Free energy of the Ising antiferromagnet on the kagome lattice with second neighbours

The infinite kagome lattice with second neighbours has sites A, B and C in each cell (x,y). The bonds are A–B, A–B(−1,0), A–B(0,−1), A–B(−1,1), A–C, A–C(−1,0), A–C(0,−1), A–C(1,−1), B–C, B–C(1,0), B–C(0,−1), B–C(1,−1) and their translates, where a bare letter means cell 0. Each site has a spin + or −, and δᵢⱼ is 1 for equal spins and 0 otherwise. The Boltzmann weight has a factor (2/3)^δᵢⱼ for each bond. Up to a shift of the energy's zero, that is H = −ΣJσᵢσⱼ with βJ = −0.203. Z sums these weights on a box of N sites with free boundaries. Bound p = lim (ln Z)/N, which is −βf per site.

Bounds are rounded outwards (lower ones down, upper ones up). Gaps and percentages come from the printed numbers.

The best product state found is uniform. By Gibbs–Bogoliubov, p is at least any state's entropy plus its mean log weight, here ln 2 + 2 ln(2/3), so p ≥ −0.1178.

Order the sites by y, then x, then letter, and write the weight as a product of one factor W per site, which depends on that site and on a few earlier ones, its shield. Summing over the last site turns its W into a number R(shield), and so on backwards, so each site multiplies Z by between min R and max R. Moving a positive factor from some sites in one W to their translates in another leaves p unchanged, and can make R more even. Each site is numbered 0, and its shield 1, 2, … is the first k of its list, but always includes those before the semicolon, with which it interacts.
A: C(−1,0), B(−1,0), C(1,−1), C(0,−1), B(0,−1); A(1,−1), C(2,−1), B(1,−1), C(−2,0), A(2,−1), A(−1,0)
B: A, C(1,−1), A(1,−1), C(0,−1); C(2,−1), B(−1,0), B(1,−1), C(−1,0), A(2,−1), C(3,−1), B(2,−1)
C: B, A, B(−1,0); C(−1,0), C(2,−1), C(1,−1), B(1,−1), C(−2,0), A(2,−1), A(−1,0), C(3,−1)
Shield states are listed up to reversing all spins.

With nothing moved, only the sites that interact with site 0 matter.
A: W = (2/3)^(δ₀₁ + δ₀₂ + δ₀₃ + δ₀₄ + δ₀₅), so R(+++++) = 32/243 + 1 = 275/243, R(++++−) = R(+++−+) = R(++−++) = R(+−+++) = R(+−−−−) = 16/81 + 2/3 = 70/81, and otherwise R = 20/27.
B: W = (2/3)^(δ₀₁ + δ₀₂ + δ₀₃ + δ₀₄), so R(++++) = 16/81 + 1 = 97/81, R(++−−) = R(+−+−) = R(+−−+) = 2×4/9 = 8/9, and otherwise R = 26/27.
C: W = (2/3)^(δ₀₁ + δ₀₂ + δ₀₃), so R(+++) = 8/27 + 1 = 35/27, R(++−) = R(+−+) = R(+−−) = 4/9 + 2/3 = 10/9.
Hence 20/27 × 8/9 × 10/9 ≤ e^(3p) ≤ 275/243 × 97/81 × 35/27, and −0.105 ≤ p ≤ 0.188.

At k = 3, move factors from 2,4 of A to 0,2 of B; 3,5 of A to 0,3 of C; 4,5 of A to 0,1 of C; 1,4 of B to 0,4 of A; 3,4 of B to 0,1 of A and 2,3 of B to 0,2 of C.
A: W = (2/3)^(δ₀₁ + δ₀₂ + δ₀₃ + δ₀₄ + δ₀₅) · (9/10)^δ₂₄ · (7/8)^(−δ₀₁ + δ₃₅) · (8/9)^δ₄₅ · (13/12)^δ₀₄, so R(+++++) = 0.8141, R(++++−) = R(++−−+) = 0.8201, R(+++−+) = 0.19753 + 0.63194 ≈ 0.8295, R(+++−−) = R(++−++) = 0.7290, R(++−+−) = 0.2889 + 0.3500 = 0.6389, R(++−−−) = 0.6447, R(+−+++) = 0.7087, R(+−++−) = 0.8113, R(+−+−+) = 0.6458, R(+−+−−) = 0.6631, R(+−−++) = 0.7211, R(+−−+−) = 0.7407, R(+−−−+) = 0.7460, R(+−−−−) = 0.6831.
B: W = (2/3)^(δ₀₁ + δ₀₂ + δ₀₃ + δ₀₄) · (10/9)^δ₀₂ · (12/13)^δ₁₄ · (7/8)^δ₃₄ · (14/15)^δ₂₃, so R(++++) = 0.9193, R(+++−) = 0.9295, R(++−+) = 0.9193, R(++−−) = 0.8210, R(+−++) = 0.8376, R(+−+−) = 0.44444 + 0.49383 ≈ 0.9383, R(+−−+) = 0.3829 + 0.4255 = 0.8084, R(+−−−) = 0.8133.
C: W = (2/3)^(δ₀₁ + δ₀₂ + δ₀₃) · (8/7)^δ₀₃ · (9/8)^δ₀₁ · (15/14)^δ₀₂, so R(+++) = 20/49 + 1 = 69/49, R(++−) = 15/28 + 16/21 = 109/84, R(+−+) = 4/7 + 5/7 = 9/7, R(+−−) = 3/4 + 80/147 = 761/588.
Hence, rounding outwards, 0.6388 × 0.8083 × 9/7 ≤ e^(3p) ≤ 0.8295 × 0.9383 × 69/49, and −0.137 ≤ p ≤ 0.031.

Next, arbitrary moved factors are optimized for each side separately, the lower one by a local search. The upper bound is then the Markov entropy decomposition, which replaces the entropy per site by that of a site given its shield. Gaps are relative to Δ = p + 0.1178, the gain over uniformly random states, which is 0.0644 at the midpoint of the best bounds.
k | shield states | p ≥ | p ≤ | gap/Δ | time
3 | 28 | −0.103 | −0.003 | 155% | 0.1 s
4 | 32 | −0.092 | −0.021 | 110% | 0.1 s
5 | 48 | −0.091 | −0.021 | 109% | 0.1 s
6 | 96 | −0.073 | −0.038 | 54% | 0.1 s
7 | 192 | −0.063 | −0.046 | 26% | 0.2 s
8 | 384 | −0.0590 | −0.0491 | 15% | 0.2 s
9 | 768 | −0.0565 | −0.0506 | 9.2% | 0.6 s
10 | 1,536 | −0.0557 | −0.0511 | 7.1% | 2 s
11 | 3,072 | −0.0549 | −0.0519 | 4.7% | 8 s

Adding C(2,−1) for A, B(1,−1) for B and B(1,−1) for C at k = 7 divides the gap by 2.1, while adding C(2,−1) for B and C(2,−1) for C at k = 5 removes 1.4% of it. The Bethe approximation, −0.0361, lies 25% of Δ above the best upper bound. At k = 8, the upper bound is 0.188 with nothing moved, no better with one-site factors, −0.0477 with pairs, no better with triples and −0.0491 with four-site factors, as with all factors.

The local distribution that attains the k = 11 upper bound has, uncertified, ⟨δᵢⱼ⟩ = 0.425, against 0.500 in the product state. With the weight (2/3)^(δᵢⱼ) changed to w^(δᵢⱼ), w = 20/33 gives p ≤ −0.2113 and w = 11/15 gives p ≤ 0.1130. As p is convex in ln w, with slope 4⟨δᵢⱼ⟩, chords to p ≥ −0.0549 prove 0.410 ≤ ⟨δᵢⱼ⟩ ≤ 0.441, averaged over bonds. For the entropy s = p − 4⟨δᵢⱼ⟩ ln(2/3) that means 0.610 ≤ s ≤ 0.664, out of ln 2 = 0.693.